A ring of 24 squares around 1/4 of a flux quantum

· · A B · ·
C D E F G H
I J ○ K L M
N O P Q R S
T U V W X ·

A flux f = 1/4 threads the hole ○, and the lettered unit squares are field-free, with Neumann walls. Bound the lowest eigenvalue λ₁ of the continuum magnetic Laplacian.

Bounds, including those on the difference between two levels, are rounded outwards (lower ones down, upper ones up). Gaps and that difference come from the printed bounds.

For an upper bound, let ψ have constant modulus, and let its phase change only across the strips from the hole to the outside: AE, IJ and PV of length 2; KLM of length 3. They add like resistors, to Σ1/length = 11/6, so λ₁ ≤ (π/2)²/(24×11/6) ≤ 0.0561.

From below, split ψ into its means on the squares and a remainder, which costs at least π². That gives 1/λ₁ ≤ 1/a + 1/π², where a is the lowest level of the squares' graph Laplacian, with the phase π/2 on OP and UV. Less 0.0185, that matrix has these Gaussian pivots:

square | neighbours | diagonal | pivot
A | B E | 1.9815 | 1.982
B | A F | 1.9815 | 1.477
C | D I | 1.9815 | 1.982
D | C E J | 2.9815 | 2.477
E | A D F | 2.9815 | 1.901
F | B E G K | 3.9815 | 2.357
G | F H L | 2.9815 | 2.557
H | G M | 1.9815 | 1.590
I | C J N | 2.9815 | 2.342
J | D I O | 2.9815 | 1.764
K | F L Q | 2.9815 | 2.448
L | G K M R | 3.9815 | 2.887
M | H L S | 2.9815 | 1.760
N | I O T | 2.9815 | 2.381
O | J N P U | 3.9815 | 2.677
P | O Q V | 2.9815 | 2.608
Q | K P R W | 3.9815 | 3.057
R | L Q S X | 3.9815 | 3.010
S | M R | 1.9815 | 0.823
T | N U | 1.9815 | 1.423
U | O T V | 2.9815 | 1.450
V | P U W | 2.9815 | 1.444
W | Q V X | 2.9815 | 1.425
X | R W | 1.9815 | 0.0017

All 24 are positive, so a > 0.0185 and λ₁ ≥ 0.0184. On Crouzeix–Raviart triangles of diameter h:

h | edges | Liu's bound | linear Ritz | gap/Ritz | time
1 | 157 | 0.0200 | 0.0256 | 22% | 20 ms
1/2 | 602 | 0.0215 | 0.0238 | 9.7% | 40 ms
1/4 | 2356 | 0.02215 | 0.02305 | 3.9% | 60 ms
1/8 | 9320 | 0.02242 | 0.02278 | 1.6% | 0.3 s

Given Liu's bound on a higher level, Lehmann–Goerisch with quartic elements encloses two.

f | graph bound | given | λ₁ | λ₂ | strips' bound
1/10 | 0.00303 | λ₃ ≥ 0.427 | 0.003702 to 0.003703 | 0.2432 to 0.2433 | π²/1100 ≤ 0.00898
1/5 | 0.0119 | λ₃ ≥ 0.462 | 0.01461 to 0.01462 | 0.2099 to 0.2100 | π²/275 ≤ 0.0359
1/4 | 0.0184 | λ₃ ≥ 0.483 | 0.02259 to 0.02260 | 0.1910 to 0.1911 | π²/176 ≤ 0.0561
3/10 | 0.0262 | λ₃ ≥ 0.504 | 0.03205 to 0.03206 | 0.1719 to 0.1720 | 9π²/1100 ≤ 0.0808
2/5 | 0.0439 | λ₃ ≥ 0.541 | 0.05388 to 0.05390 | 0.1364 to 0.1365 | 4π²/275 ≤ 0.144
9/20 | 0.0519 | λ₃ ≥ 0.553 | 0.06398 to 0.06399 | 0.1228 to 0.1229 | 81π²/4400 ≤ 0.182
1/2 | 0.0554 | λ₃ ≥ 0.558 | 0.06867 to 0.06868 | 0.1170 to 0.1171 | π²/44 ≤ 0.225

At f = 1/2 they avoid crossing by 0.0483 to 0.0485, and the lower quartic state has these probabilities, in percent and uncertified:

  ·   · 1.7 2.7   ·   ·
0.5 0.1 1.1 3.5 5.7 7.0
1.2 1.0   ○ 5.1 6.5 7.4
2.4 2.9 4.5 6.0 7.0 7.7
3.4 3.9 5.1 6.4 7.2   ·